The magnetization curve of the spin-(½, 1) Heisenberg chain with single-ion anisotropy

Each cell n ∈ ℤ has spins aₙ and bₙ of lengths ½ and 1 (ħ = 1), and

H = H₀ − h Sᶻ_total, with H₀ = Σₙ [aₙ·bₙ + bₙ·aₙ₊₁ + (bᶻₙ)²].

Bound M, the ground state's Sᶻ per cell, for h ≥ 0.

Bounds on energies, M and h are rounded outwards (lower ones down, upper ones up). Widths come from the printed bounds.

Let e(h) be the ground-state energy per cell. At h = 2.1, the translates of

K = 0.2 a₁·b₁ + 0.6 a₂·b₂ + 0.2 a₃·b₃ + 0.5 b₁·a₂ + 0.5 b₂·a₃ + 0.3 (bᶻ₁)² + 0.65 (bᶻ₂)² + 0.05 (bᶻ₃)² − 0.15 aᶻ₁ − 1.2 aᶻ₂ − 0.75 aᶻ₃ − 0.7 bᶻ₁ − 1.25 bᶻ₂ − 0.15 bᶻ₃

add up to H. The lowest sectors of K begin at −1.750 for total Sᶻ = ½ (48 states), −1.880 for 3/2 (35), −1.883 for 5/2 (18) and −1.716 for 7/2 (6). So e(2.1) ≥ −1.883.

Below, L ≤ e comes in the same way from clusters of up to nine spins, with optimized weights. These are separate certificates, which are not printed, and L(2.1) = −1.858 improves on the bound from K. A matrix-product state with ⟨H₀⟩ ≤ ε and magnetization m (both rounded safely) gives e ≤ U = ε − hm, rounded up. Reversing all spins shows that M ≥ 0 for h > 0. A ground state at h is a trial state at h′, so (h′ − h)M ≤ U(h) − L(h′), and the best h′ on each side gives the last column. A cluster certificate proves M = 1.5 for h > 3.415.

h | ε | m | U | L | proved M
0 | −1.0126 | 0 | −1.0126 | −1.033 | within ±0.13
0.3 | −0.9932 | 0.1298 | −1.0321 | −1.051 | 0 to 0.26
0.6 | −0.9378 | 0.2534 | −1.0898 | −1.11 | 0.12 to 0.39
0.9 | −0.8528 | 0.3671 | −1.1831 | −1.205 | 0.24 to 0.49
1.2 | −0.7105 | 0.5 | −1.3105 | −1.329 | 0.35 to 0.58
1.5 | −0.6654 | 0.5304 | −1.461 | −1.482 | 0.44 to 0.66
1.8 | −0.499 | 0.6319 | −1.6364 | −1.659 | 0.51 to 0.74
2.1 | −0.3245 | 0.7214 | −1.8394 | −1.858 | 0.60 to 0.84
2.4 | −0.1121 | 0.8157 | −2.0697 | −2.09 | 0.70 to 0.92
2.7 | 0.1594 | 0.922 | −2.33 | −2.345 | 0.80 to 1.04
3 | 0.5343 | 1.0532 | −2.6253 | −2.64 | 0.93 to 1.17
3.3 | 1.1802 | 1.2572 | −2.9685 | −2.9754 | 1.09 to 1.44
3.6 | 2 | 1.5 | −3.4 | −3.4 | 1.5

The trial magnetization rises at every step of this grid until it saturates.

At h = 1.8, the rows 1.5 and 2.1 give (−1.482 + 1.6364)/0.3 ≤ M ≤ (−1.6364 + 1.858)/0.3. That interval depends on the cluster (a run of sites in the order a₁, b₁, a₂, …) as follows. The row a₁…b₃ beats the −1.883 of K on the same cluster, because K has simple weights in place of the optimal ones.

best of up to three clusters of each length, by the sum of both L | L(1.5) | L(2.1) | M(1.8) | width, as a part of saturation | time
a₁b₁a₂ | −1.633 | −2.076 | 0.01 to 1.47 | 97% | 0.04 s
a₁…b₂ | −1.585 | −1.922 | 0.17 to 0.96 | 53% | 0.09 s
b₁…b₃ | −1.52 | −1.914 | 0.38 to 0.93 | 37% | 0.2 s
a₁…b₃ | −1.511 | −1.88 | 0.41 to 0.82 | 27% | 0.2 s
b₁…b₄ | −1.494 | −1.871 | 0.47 to 0.79 | 21% | 0.8 s
a₁…b₄ | −1.488 | −1.867 | 0.49 to 0.77 | 19% | 2 s
first table (up to 9 spins) | −1.482 | −1.858 | 0.51 to 0.74 | 15% | 2 s

The rounded table can't prove an exactly flat plateau, but it limits how wide one can be. A state of magnetization M has ⟨H₀⟩ ≥ L + hM for every row of the first table. To be a ground state it must lie at or below every trial energy, which is possible only between the fields listed here for chosen values of M.

M | ⟨H₀⟩ ≥ | lowest h | highest h
0 | −1.033 | 0 | (−0.9932 + 1.033)/0.1298 ≤ 0.31
1/2 | −0.729 | (−0.729 + 0.8528)/(0.5 − 0.3671) ≥ 0.93 | (−0.499 + 0.729)/(0.6319 − 0.5) ≤ 1.75
1 | 0.36 | (0.36 − 0.1594)/(1 − 0.922) ≥ 2.57 | (1.1802 − 0.36)/(1.2572 − 1) ≤ 3.19